A sum of squares for free fermions on a graph of five sites and six bonds

The c are fermion operators, and n = c†c. There are N particles. Enclose the lowest eigenvalue E₀ of
  (a) H = 4n₁ + (2c†₁c₂ + 2c†₁c₃ + 2c†₂c₃ + c†₂c₄ + c†₃c₄ − 3c†₄c₅ + h.c.); N = 3
  (b) H = 3n₄ + 3n₅ + (c†₁c₂ − 3c†₁c₃ − 3c†₂c₃ − c†₂c₄ − c†₃c₄ − 3c†₄c₅ + h.c.); N = 2

Bounds are rounded outwards (lower ones down, upper ones up). Unless stated otherwise, percentages come from the rounded numbers as printed.

(a) The aim is to write the energy as a constant plus squares A†A, whose means cannot be negative. H is unchanged by complex conjugation and the site permutation (2 3). Average the ground state over the group that these generate, and write ≃ between operators that then have equal means. Then H ≃ 4n₁ + 8c†₁c₂ + 4c†₂c₃ + 4c†₂c₄ − 6c†₄c₅. Take
  A₁ = 2c₁ + c₂ + c₃ + c₄
    A₁†A₁ = 4n₁ + n₂ + n₃ + n₄ + (2c†₁c₂ + 2c†₁c₃ + 2c†₁c₄ + c†₂c₃ + c†₂c₄ + c†₃c₄ + h.c.) ≃ 4n₁ + 2n₂ + n₄ + 8c†₁c₂ + 4c†₁c₄ + 2c†₂c₃ + 4c†₂c₄
  A₂ = 2c†₁ + c†₂ − 4c†₃ + c†₄
    A₂†A₂ = 22 − 4n₁ − n₂ − 16n₃ − n₄ − (2c†₁c₂ − 8c†₁c₃ + 2c†₁c₄ − 4c†₂c₃ + c†₂c₄ − 4c†₃c₄ + h.c.) ≃ 22 − 4n₁ − 17n₂ − n₄ + 12c†₁c₂ − 4c†₁c₄ + 8c†₂c₃ + 6c†₂c₄
  A₃ = c†₄ + c†₅
    A₃†A₃ = 2 − n₄ − n₅ − (c†₄c₅ + h.c.) ≃ 2 − n₄ − n₅ − 2c†₄c₅
  (Σn − 3) ≃ −3 + n₁ + 2n₂ + n₄ + n₅, whose mean is 0
Let W = 2A₁†A₁ + 2A₂†A₂ + 15A₃†A₃ + 15(Σn − 3), and compare it with the energy term by term:
operator | coefficient in W | in 5H
c†₁c₂ | 2·8 + 2·12 = 40 | 40
c†₂c₃ | 2·2 + 2·8 = 20 | 20
c†₂c₄ | 2·4 + 2·6 = 20 | 20
c†₄c₅ | 15·(−2) = −30 | −30
n₁ | 2·4 + 2·(−4) + 15 = 15 | 20
c†₁c₄ | 2·4 + 2·(−4) = 0 | 0
n₂ | 2·2 + 2·(−17) + 15·2 = 0 | 0
n₄ | 2 + 2·(−1) + 15·(−1) + 15 = 0 | 0
n₅ | 15·(−1) + 15 = 0 | 0
1 | 2·22 + 15·2 + 15·(−3) = 29 | 0
So 5H ≃ W − 29 + 5n₁. As ⟨W⟩ ≥ 0 and products of n's have means in [0, 1] and the other terms in [−½, ½], E₀ ≥ −29/5 = −5.8.

For an upper bound, take the state (unnormalized; a ket lists its sites' occupations, and its own creation operators stand in the order of those sites):
  |11100⟩ − 3|11010⟩ − 3|11001⟩ + 3|10110⟩ + 3|10101⟩ − 6|01110⟩ − 6|01101⟩ + 2|01011⟩ − 2|00111⟩ on sites 1, 2, 3, 4 and 5, with ⟨c†₁c₂⟩ = ⟨c†₁c₃⟩ = −4/13, ⟨c†₂c₃⟩ = −22/117, ⟨c†₂c₄⟩ = ⟨c†₃c₄⟩ = −5/39, ⟨c†₄c₅⟩ = 6/13, ⟨n₁⟩ = 37/117
This gives 8·(−4/13) + 4·(−22/117) + 4·(−5/39) − 6·(6/13) = −760/117 from the hopping and 4·(37/117) = 148/117 from the site terms. So ⟨H⟩ = −68/13 ≤ −5.2307.

Hence −5.8 ≤ E₀ ≤ −5.2307, a gap of 8.8% of the energy that the trial state gains by hopping (6.496). Numerically (uncertified) E₀ ≈ −5.2508, so the lower bound has 96% of the slack. Of the unrounded lower bound's slack in the ground state, in shares rounded to add up, the squares in turn hold 23%, 18%, 5%, and the leftover terms 54%.

(b) H is unchanged by complex conjugation. Average the ground state over the group that this generates, and write ≃ between operators that then have equal means. Then H ≃ 3n₄ + 3n₅ + 2c†₁c₂ − 6c†₁c₃ − 6c†₂c₃ − 2c†₂c₄ − 2c†₃c₄ − 6c†₄c₅. Take
  A₁ = 2c₁ + 2c₂ − 3c₃
    A₁†A₁ = 4n₁ + 4n₂ + 9n₃ + (4c†₁c₂ − 6c†₁c₃ − 6c†₂c₃ + h.c.) ≃ 4n₁ + 4n₂ + 9n₃ + 8c†₁c₂ − 12c†₁c₃ − 12c†₂c₃
  A₂ = c₂ + c₃ − 8c₄ + 8c₅
    A₂†A₂ = n₂ + n₃ + 64n₄ + 64n₅ + (c†₂c₃ − 8c†₂c₄ + 8c†₂c₅ − 8c†₃c₄ + 8c†₃c₅ − 64c†₄c₅ + h.c.) ≃ n₂ + n₃ + 64n₄ + 64n₅ + 2c†₂c₃ − 16c†₂c₄ + 16c†₂c₅ − 16c†₃c₄ + 16c†₃c₅ − 128c†₄c₅
  A₃ = 4c†₁ + 4c†₂ + 8c†₃ + 2c†₄ + c†₅
    A₃†A₃ = 101 − 16n₁ − 16n₂ − 64n₃ − 4n₄ − n₅ − (16c†₁c₂ + 32c†₁c₃ + 8c†₁c₄ + 4c†₁c₅ + 32c†₂c₃ + 8c†₂c₄ + 4c†₂c₅ + 16c†₃c₄ + 8c†₃c₅ + 2c†₄c₅ + h.c.) ≃ 101 − 16n₁ − 16n₂ − 64n₃ − 4n₄ − n₅ − 32c†₁c₂ − 64c†₁c₃ − 16c†₁c₄ − 8c†₁c₅ − 64c†₂c₃ − 16c†₂c₄ − 8c†₂c₅ − 32c†₃c₄ − 16c†₃c₅ − 4c†₄c₅
  A₄ = 3c†₁ − 3c†₂ − 2c†₄ − c†₅
    A₄†A₄ = 23 − 9n₁ − 9n₂ − 4n₄ − n₅ + (9c†₁c₂ + 6c†₁c₄ + 3c†₁c₅ − 6c†₂c₄ − 3c†₂c₅ − 2c†₄c₅ + h.c.) ≃ 23 − 9n₁ − 9n₂ − 4n₄ − n₅ + 18c†₁c₂ + 12c†₁c₄ + 6c†₁c₅ − 12c†₂c₄ − 6c†₂c₅ − 4c†₄c₅
  (Σn − 2) = −2 + n₁ + n₂ + n₃ + n₄ + n₅, whose mean is 0
Let W = 20A₁†A₁ + 3A₂†A₂ + 3A₃†A₃ + 4A₄†A₄ + 4(Σn − 2):
operator | in W | in 72H
c†₁c₂ | 20·8 + 3·(−32) + 4·18 = 136 | 144
c†₁c₃ | 20·(−12) + 3·(−64) = −432 | −432
c†₂c₃ | 20·(−12) + 3·2 + 3·(−64) = −426 | −432
c†₂c₄ | 3·(−16) + 3·(−16) + 4·(−12) = −144 | −144
c†₃c₄ | 3·(−16) + 3·(−32) = −144 | −144
c†₄c₅ | 3·(−128) + 3·(−4) + 4·(−4) = −412 | −432
n₄ | 3·64 + 3·(−4) + 4·(−4) + 4 = 168 | 216
n₅ | 3·64 + 3·(−1) + 4·(−1) + 4 = 189 | 216
n₁ | 20·4 + 3·(−16) + 4·(−9) + 4 = 0 | 0
n₂ | 20·4 + 3 + 3·(−16) + 4·(−9) + 4 = 3 | 0
n₃ | 20·9 + 3 + 3·(−64) + 4 = −5 | 0
c†₂c₅ | 3·16 + 3·(−8) + 4·(−6) = 0 | 0
c†₃c₅ | 3·16 + 3·(−16) = 0 | 0
c†₁c₄ | 3·(−16) + 4·12 = 0 | 0
c†₁c₅ | 3·(−8) + 4·6 = 0 | 0
1 | 3·101 + 4·23 + 4·(−2) = 387 | 0
So 72H ≃ W − 387 − 3n₂ + 5n₃ + 48n₄ + 27n₅ + 8c†₁c₂ − 6c†₂c₃ − 20c†₄c₅. Thus E₀ ≥ (−387 − 3 − 4 − 3 − 10)/72 = −407/72 ≥ −5.6528.

For an upper bound, take the state:
  5|11000⟩ + 4|10100⟩ + 2|10010⟩ + |10001⟩ − 4|01100⟩ + 2|00110⟩ + |00101⟩ on sites 1, 2, 3, 4 and 5, with ⟨c†₁c₂⟩ = −16/67, ⟨c†₁c₃⟩ = 25/67, ⟨c†₂c₃⟩ = 20/67, ⟨c†₂c₄⟩ = 18/67, ⟨c†₃c₄⟩ = ⟨n₄⟩ = 8/67, ⟨c†₄c₅⟩ = 4/67, ⟨n₅⟩ = 2/67
This gives 2·(−16/67) − 6·(25/67) − 6·(20/67) − 2·(18/67) − 2·(8/67) − 6·(4/67) = −378/67 from the hopping and 3·(8/67) + 3·(2/67) = 30/67 from the site terms. So ⟨H⟩ = −348/67 ≤ −5.1940.

Hence −5.6528 ≤ E₀ ≤ −5.1940, a gap of 8.1% of the energy that the trial state gains by hopping (5.642). Numerically E₀ ≈ −5.2282, so the lower bound has 93% of the slack. The squares hold 9%, 1%, 11%, 6%, and the leftover terms 73%.